Is there a gap in a qubit chain with the move 001 ↔ 010?

Each site of an infinite chain has the states |0⟩, |1⟩, and H = Σhᵢ, where hᵢ acts on 3 consecutive sites as P₁ + P₂, with orthogonal projectors on
P₁: 2|001⟩ − |010⟩
P₂: the span of |011⟩, |101⟩, |111⟩
Bound Δ, the infimum of the positive spectrum over all finite defects and domain walls between zero-energy states.

All bounds are rounded outwards (lower ones down, upper ones up). The percentage after “at least” comes from the printed bounds, and is rounded down.

The moves conserve the count N(1). Up to period 3, the repeating pattern on which no term acts is 0.

Upper bounds. H maps a finite defect in such patterns only to other shapes and positions of it, and any positive level among these is at least Δ (z is the Bloch phase per step, tried at ±1). A search of hundreds of defects for low levels gave this example:
- …000 1 000… only hops, in steps of 1. On it 5H = 5 − 2z − 2z⁻¹. At z = 1 this is 1/5.

On 4 sites, h₁+h₂ splits the strings on which it acts into connected classes:
0001 0010 0100: [[4,−2,0], [−2,5,−2], [0,−2,1]]/5, eigenvalues 0, 3/5, 7/5
0011 0101: [[9,−2], [−2,6]]/5, eigenvalues 1, 2
0110 (and 2 more with this spectrum): 1
0111 (and 2 more with this spectrum): 2
1001 1010: [[4,−2], [−2,6]]/5, characteristic polynomial 5x² − 10x + 4, eigenvalues (5 − √5)/5, (5 + √5)/5

On 5 sites, h₁+h₂+h₃ has these classes:
00001 00010 00100 01000: [[4,−2,0,0], [−2,5,−2,0], [0,−2,5,−2], [0,0,−2,1]]/5, characteristic polynomial x(x − 1)(25x² − 50x + 17), eigenvalues 0, (5 − 2√2)/5, 1, (5 + 2√2)/5
00011 00101 00110 01001 01010: [[9,−2,0,0,0], [−2,10,0,−2,0], [0,0,9,0,−2], [0,−2,0,5,−2], [0,0,−2,−2,7]]/5, characteristic polynomial 625x⁵ − 5000x⁴ + 15400x³ − 22650x² + 15719x − 4030, eigenvalues 0.622, 1.30, 1.59, 2.08, …
00111 01011: [[14,−2], [−2,11]]/5, eigenvalues 2, 3
01100 (and 1 more with this spectrum): 1
01101 (and 5 more with this spectrum): 2
01111 (and 2 more with this spectrum): 3
10001 10010 10100: [[4,−2,0], [−2,5,−2], [0,−2,6]]/5, eigenvalues 2/5, 1, 8/5
10011 10101: [[9,−2], [−2,11]]/5, characteristic polynomial 5x² − 20x + 19, eigenvalues (10 − √5)/5, (10 + √5)/5
11001 11010: [[4,−2], [−2,6]]/5, characteristic polynomial 5x² − 10x + 4, eigenvalues (5 − √5)/5, (5 + √5)/5

Lower bounds. Let εₘ be the least nonzero level of m consecutive terms with open ends. Terms more than 2 apart commute, so their products are ≥ 0, and ‖h‖ ≤ 1. Squaring the block and adding its translates, as Knabe did, then gives Δ ≥ (mεₘ − 2²)/(m − 2), which no length below makes positive. A semidefinite program also finds a γ for which H² − γH splits into positive m-term pieces and positive distant products, so Δ ≥ γ.
m | largest matrix | εₘ ≥ | in the class of | unknowns in the program | γ | seconds
3 | 5 | 2/5 | 10001 | 15 | 0.199999 | 0.09
4 | 9 | 0.3301 | 100001 | – | not run | 0.03
5 | 14 | 0.2920 | 1000001 | – | not run | 0.04
6 | 28 | 0.2687 | 10000001 | – | not run | 0.07
7 | 48 | 0.2533 | 100000001 | – | not run | 0.1
8 | 90 | 0.2426 | 1000000001 | – | not run | 0.2
9 | 165 | 0.2349 | 10000000001 | – | not run | 0.4

A short certificate, checked exactly, is M = (1/2){h₁,h₂} + (1/2){h₂,h₃} + {h₁,h₃} + ΣᵢΣ_P aᵢ(P) Pᵢ ≥ 0, where h = ΣP:
projector | a₁, a₂, a₃ | 1 − Σa
P₁ | 1/5, 2/5, 1/5 | 1/5
P₂ | 1/3, 1/2, −1/30 | 1/5
The anticommutators have total weight 1 at each distance up to 2, as in H², and farther terms commute and have products ≥ 0. So the translates of M add up to at most H² − (1/5)H, and Δ ≥ 1/5. On each class of connected states on which a term acts, M is
00001 00010 00100 01000: [[4,−6,2,0], [−6,13,−9,2], [2,−9,10,−3], [0,2,−3,1]]/25, eigenvalues 0 (×2), 1/5, 23/25
00011 00101 00110 01001 01010: [[163,−108,0,12,0], [−108,325,0,−126,24], [0,0,219,24,−84], [12,−126,24,78,−66], [0,24,−84,−66,159]]/150, eigenvalues 0.0136, 0.625, 0.903, 1.88, …
00111 01011: [[302,−96], [−96,158]]/75, eigenvalues 22/15, 14/3
01100 (and 1 more with this spectrum): 1/3
01101 (and 1 more with this spectrum): 23/10
01110 (and 2 more with this spectrum): 11/6
01111 (and 2 more with this spectrum): 24/5
10001 10010 10100: [[12,−18,6], [−18,39,−30], [6,−30,46]]/75, characteristic polynomial 1875x³ − 2425x² + 518x − 4, eigenvalues 0.00802, 0.259, 1.03
10011 10101: [[163,−114], [−114,417]]/150, characteristic polynomial 300x² − 1160x + 733, eigenvalues (58 − √1165)/30, (58 + √1165)/30
11001 11010: [[8,−14], [−14,37]]/50, characteristic polynomial 50x² − 45x + 2, eigenvalues (9 − √65)/20, (9 + √65)/20
11011: 22/15

The certificate meets the defect's level, so Δ = 1/5 exactly. The level ε₉ exceeds Δ by at least 17%.